Contact forces on a line: energy bounds for ABC with masses 2 : 1 : 6

Particles on a continuous line, at zero total momentum, have H = Σpᵢ²/2mᵢ − Σgᵢⱼ δ(xᵢ − xⱼ), with ħ = 1, masses m_A = 2, m_B = 1 and m_C = 6, and couplings g_AC = 2, g_BC = 4 and g_AB = 1, 2 or 5. Bound the bottom E of the spectrum of ABC, and test its stability.

Bounds given as decimals are rounded outwards (lower ones down, upper ones up), and decimal values of ε down. Percentages come from the printed numbers.

Pairs. If the kinetic energy is shared out as Σaᵢⱼpᵢⱼ², with pᵢⱼ conjugate to xᵢ − xⱼ, each attractive pair contributes at least −g²/4a. With μ the reduced mass, the naive a = 1/(4μ) drops the pairs' overall motion, and Hall and Post's a = (mᵢ + mⱼ)/(2μΣm) does not. Their optimized version also mixes spectators' momenta into each pᵢⱼ (particles are numbered alphabetically). Percentages are gaps to the best upper bound, relative to its size.
For g_AB = 1, the attractive pairs AB, AC and BC get a = (3/8, 1/6, 7/24) and E ≥ −2/3 − 6 − 96/7 = −428/21 (72%), or a = (1/4, 8/27, 49/108) and E ≥ −1 − 27/8 − 432/49 ≥ −13.20 (12%). With p₁₂ = (p₁ − p₂)/2 − (1/76)p₃, p₁₃ = (p₁ − p₃)/2 − (8/23)p₂ and p₂₃ = (p₂ − p₃)/2 − (15/44)p₁, the shares can be a = (0.1743, 0.2738, 0.5356), rounded down, and E ≥ −12.56 (6.3%).
For g_AB = 2, the attractive pairs AB, AC and BC get a = (3/8, 1/6, 7/24) and E ≥ −8/3 − 6 − 96/7 = −470/21 (57%), or a = (1/4, 8/27, 49/108) and E ≥ −4 − 27/8 − 432/49 ≥ −16.20 (14%). With p₁₂ = (p₁ − p₂)/2, p₁₃ = (p₁ − p₃)/2 − (2/7)p₂ and p₂₃ = (p₂ − p₃)/2 − (2/7)p₁, the shares can be a = (0.2964, 0.2363, 0.4983), rounded down, and E ≥ −15.64 (10%).
For g_AB = 5, the attractive pairs AB, AC and BC get a = (3/8, 1/6, 7/24) and E ≥ −50/3 − 6 − 96/7 = −764/21 (48%), or a = (1/4, 8/27, 49/108) and E ≥ −25 − 27/8 − 432/49 ≥ −37.20 (52%). With p₁₂ = (p₁ − p₂)/2 + (1/16)p₃, p₁₃ = (p₁ − p₃)/2 − (1/12)p₂ and p₂₃ = (p₂ − p₃)/2 − (1/7)p₁, the shares can be a = (0.5289, 0.1830, 0.3841), rounded down, and E ≥ −27.70 (13%).

Orderings. Cut space into the orderings of the particles, and split each contact's g into shares y and y′ for the two orderings that meet there. In one ordering, give the particles numbers u that step up by y from left to right. Completing the squares |∂ᵢΨ + 2mᵢuᵢΨ|², with Σmu shifted to 0, absorbs those shares and leaves the energy ε = −2[Σmu² − (Σmu)²/Σm], so E ≥ min ε. One choice is y = g/2. Another is Barta's, 2mᵢuᵢ = −∂ᵢ ln ψ for ψ = exp(−Σκᵢⱼ|xᵢ − xⱼ|) with κ = μg, and then ε is ψ's local energy. Mirror images are counted together.
For g_AB = 1, κ = 2/3 (AB), 3 (AC) and 24/7 (BC).
ordering | ε for y = g/2 | 2mu from ψ | its ε
ABC | −199/9 | −11/3, −58/21, 45/7 | −223/21
ACB | −12 | −11/3, −3/7, 86/21 | −247/21
BAC | −52/9 | −86/21, −7/3, 45/7 | −277/21
Halving is limited by ABC, where u = (0, 1/2, 5/2) and E ≥ −2[151/4 − (31/2)²/9] = −199/9 (87%). Barta's choice is limited by BAC, and gives E ≥ −277/21 (12%).
For g_AB = 2, κ = 4/3 (AB), 3 (AC) and 24/7 (BC).
ordering | ε for y = g/2 | 2mu from ψ | its ε
ABC | −268/9 | −13/3, −44/21, 45/7 | −31/3
ACB | −12 | −13/3, −3/7, 100/21 | −337/21
BAC | −76/9 | −100/21, −5/3, 45/7 | −325/21
Halving is limited by ABC, where u = (0, 1, 3) and E ≥ −2[55 − 19²/9] = −268/9 (110%). Barta's choice is limited by ACB, and gives E ≥ −337/21 (13%).
For g_AB = 5, κ = 10/3 (AB), 3 (AC) and 24/7 (BC).
ordering | ε for y = g/2 | 2mu from ψ | its ε
ABC | −559/9 | −19/3, −2/21, 45/7 | −283/21
ACB | −12 | −19/3, −3/7, 142/21 | −691/21
BAC | −196/9 | −142/21, 1/3, 45/7 | −79/3
Halving is limited by ABC, where u = (0, 5/2, 9/2) and E ≥ −2[511/4 − (59/2)²/9] = −559/9 (153%). Barta's choice is limited by ACB, and gives E ≥ −691/21 (34%).

Best shares. Maximizing min ε, with y + y′ ≥ g at each contact, is a convex problem, whose solution is rounded here. The last column compares its multipliers with the orderings' probabilities in the best one-term trial state, each rounded so that they add up to 1. For g_AB = 1:
ordering | y | ε | probability
ABC | −0.371, 1.954 | −11.84 | 0.268 / 0.280
ACB | 0.93, 2.046 | −11.83 | 0.451 / 0.454
BAC | 1.371, 1.07 | −11.84 | 0.281 / 0.266
So E ≥ −11.84, and with six decimals in y, E ≥ −11.830 (0.11%, 0.05 s).
For g_AB = 2:
ordering | y | ε | probability
ABC | 0.166, 1.776 | −14.28 | 0.258 / 0.291
ACB | 1.047, 2.224 | −14.28 | 0.442 / 0.424
BAC | 1.834, 0.953 | −14.28 | 0.300 / 0.285
So E ≥ −14.28, and with six decimals in y, E ≥ −14.274 (0.43%, 0.01 s).
For g_AB = 5:
ordering | y | ε | probability
ABC | 1.8, 1.07 | −24.94 | 0.260 / 0.310
ACB | 1.39, 2.93 | −24.90 | 0.403 / 0.355
BAC | 3.2, 0.61 | −24.90 | 0.337 / 0.335
So E ≥ −24.94, and with six decimals in y, E ≥ −24.91 (1.5%, 0.02 s).

Upper bounds. The state exp(−Σ c × gap between neighbours) is continuous if each rate c depends only on the two groups that the gap separates, and an ordering then has weight Π1/c, as does its mirror image.
For g_AB = 1, ψ has c = 11/3 (A|BC), 86/21 (B|AC) and 45/7 (C|AB), and the weighted mean of its ε gives E ≤ −11.80. Rates (3.8, 4, 6.5) give −11.810, and a sum of six such terms gives −11.817 (0.4 s).
For g_AB = 2, ψ has c = 13/3 (A|BC), 100/21 (B|AC) and 45/7 (C|AB), and the weighted mean of its ε gives E ≤ −14.13. Rates (4.5, 4.6, 6.7) give −14.184, and a sum of six such terms gives −14.213 (0.7 s).
For g_AB = 5, ψ has c = 19/3 (A|BC), 142/21 (B|AC) and 45/7 (C|AB), and the weighted mean of its ε gives E ≤ −24.04. Rates (6.8, 6.3, 7.2) give −24.36, and a sum of six such terms gives −24.55 (0.6 s).

Result. The same method bounds the fragments, whose energies are the break-up thresholds. For g_AB = 1, −11.830 ≤ E ≤ −11.817. The thresholds obey E(BC) ≥ −48/7, E(AC) ≥ −3 and E(AB) ≥ −1/3, so ABC is stable by at least 4.9. For g_AB = 2, −14.274 ≤ E ≤ −14.213. The thresholds obey E(BC) ≥ −48/7, E(AC) ≥ −3 and E(AB) ≥ −4/3, so ABC is stable by at least 7.3. For g_AB = 5, −24.91 ≤ E ≤ −24.55. The thresholds obey E(AB) ≥ −25/3, E(BC) ≥ −48/7 and E(AC) ≥ −3, so ABC is stable by at least 16.